Thermal correlation of the spin-½ XY antiferromagnet in a field on the dual bow-tie lattice with two types of bond at T = 8

The infinite dual bow-tie lattice has sites A, B and C in each cell (x,y). With a bare letter meaning cell 0, the bonds of type 1 are the translates of A–B, A–C(0,−1) and B–C; those of type 2 are the translates of A–B(1,0) and B–C(−1,0). Each site has Pauli matrices X, Y, Z, and H is the sum of XᵢXⱼ + YᵢYⱼ over bonds of type 1, (1/4) XᵢXⱼ + (1/4) YᵢYⱼ over bonds of type 2 and −2 Zᵢ over sites. Bound ⟨X₁X₂⟩, where spin 1 is on A and spin 2 is on B, in any equilibrium state at temperature T = 8 that has all of H's symmetries.

Bounds are rounded outwards (lower ones down, upper ones up), unless marked "about". Gaps come from the printed numbers.

In equilibrium no local operator a can lower the free energy, which gives the energy–entropy balance ⟨a†[H,a]⟩/T ≥ ⟨a†a⟩ ln(⟨a†a⟩/⟨aa†⟩). The right side is convex, and so at least its tangent (1 + t)⟨a†a⟩ − c⟨aa†⟩ whenever c ≥ eᵗ.

Number the nearby sites 3 = C(0,−1), 4 = B(1,0), 5 = C, 6 = A(−1,0), 7 = C(−1,0). Then [H, X₁] = −2iZ₁Y₂ − 2iZ₁Y₃ − (1/2)iZ₁Y₄ − 4iY₁ and [H, Z₁] = −2iY₁X₂ + 2iX₁Y₂ − 2iY₁X₃ + 2iX₁Y₃ − (1/2)iY₁X₄ + (1/2)iX₁Y₄, and so on. Symmetry, with complex conjugation, reduces the averages needed below to m₁ = ⟨X₁X₂⟩, m₂ = ⟨Z₁Z₂⟩, m₃ = ⟨X₁X₄⟩, m₄ = ⟨X₁X₃⟩, m₅ = ⟨X₁X₅⟩, m₆ = ⟨X₁X₆⟩, m₇ = ⟨X₁X₇⟩, m₈ = ⟨X₂X₃⟩, m₉ = ⟨X₂X₄⟩, m₁₀ = ⟨Z₂⟩ and m₁₁ = ⟨Z₁⟩. Each inequality is scaled to whole numbers.

For a lower bound:
a = X₂ − X₁Z₂ − iY₁ + iZ₁Y₂ has ⟨a†a⟩ = 4 − 4m₂, ⟨aa†⟩ = 4 + 4m₂ and ⟨a†[H,a]⟩ = 8m₁ − 6m₃ − 8m₄, and with t = 1/4, c = 9/7 gives 4 + 28m₁ + 284m₂ − 21m₃ − 28m₄ ≥ 0.
a = Z₂ − iX₁Y₂ + iY₁X₂ − Z₁ has ⟨a†a⟩ = 4 − 8m₁ − 4m₂, ⟨aa†⟩ = 4 + 8m₁ − 4m₂ and ⟨a†[H,a]⟩ = 16 − 40m₁ − 16m₂ − 6m₃ − 8m₄ + 8m₅ + 2m₆ + 2m₇ + 8m₈ + 2m₉, and with t = 1, c = 11/4 gives 20 + 132m₁ − 20m₂ − 3m₃ − 4m₄ + 4m₅ + m₆ + m₇ + 4m₈ + m₉ ≥ 0.
The positive operator (1 − X₂X₃)(1 + X₁X₃) gives 1 − m₁ + m₄ − m₈ ≥ 0.
Added with weights 1, 14, 54, these make 338 + 1822m₁ + 4m₂ − 63m₃ − 30m₄ + 56m₅ + 14m₆ + 14m₇ + 2m₈ + 14m₉ ≥ 0. As no m exceeds 1 in size, m₁ ≥ −535/1822, about −0.294.

For an upper bound:
a = Z₂ + iX₁Y₂ − iY₁X₂ − Z₁ has ⟨a†a⟩ = 4 + 8m₁ − 4m₂, ⟨aa†⟩ = 4 − 8m₁ − 4m₂ and ⟨a†[H,a]⟩ = −16 − 40m₁ + 16m₂ − 6m₃ − 8m₄ − 8m₅ − 2m₆ − 2m₇ − 8m₈ − 2m₉, and with t = 1/4, c = 9/7 gives −52 − 708m₁ + 52m₂ − 21m₃ − 28m₄ − 28m₅ − 7m₆ − 7m₇ − 28m₈ − 7m₉ ≥ 0.
a = X₂ − X₁ + iY₁Z₂ − iZ₁Y₂ has ⟨a†a⟩ = 4 + 4m₂, ⟨aa†⟩ = 4 − 8m₁ − 4m₂ and ⟨a†[H,a]⟩ = −8 − 8m₁ − 8m₂ − 6m₃ − 8m₄ + 16m₁₀ + 16m₁₁, and with t = 1/4, c = 9/7 gives −24 − 316m₁ − 312m₂ − 21m₃ − 28m₄ + 56m₁₀ + 56m₁₁ ≥ 0.
The positive operator (1 + X₂X₃)(1 + X₁X₃) gives 1 + m₁ + m₄ + m₈ ≥ 0.
Added with weights 6, 1, 154, these make −182 − 4410m₁ − 147m₃ − 42m₄ − 168m₅ − 42m₆ − 42m₇ − 14m₈ − 42m₉ + 56m₁₀ + 56m₁₁ ≥ 0. As no m exceeds 1 in size, m₁ ≤ 61/630, about 0.097.

Imposing this for every a on k connected sites, at 12 equally spaced t up to ±0.6875, with stationarity and positive density matrices on k + 1 sites, is a semidefinite program. Gaps are relative to the size of the last interval's midpoint, −0.117.
k | shapes of k sites | unknown averages | m₁ ≥ | m₁ ≤ | gap | time
1 | 2 | 8 | −1.000 | 0.206 | 1031% | 0.1 s
2 | 3 | 46 | −0.157 | −0.078 | 68% | 0.4 s
3 | 7 | 338 | −0.135 | −0.098 | 32% | 12 s

At k = 3, the range is [−0.708, 0.708] without the balance inequalities, [−0.224, −0.096] with only the negative t, [−0.136, −0.081] with only the positive t, and [−0.138, −0.097] with four t up to ±0.5625. Leaving out stationarity changes neither end by as much as 0.001. At other temperatures, with the t spaced to suit, it is [−0.033, −0.030] at T = 32, [−0.066, −0.057] at T = 16, [−0.265, −0.134] at T = 4 and [−0.406, −0.129] at T = 2.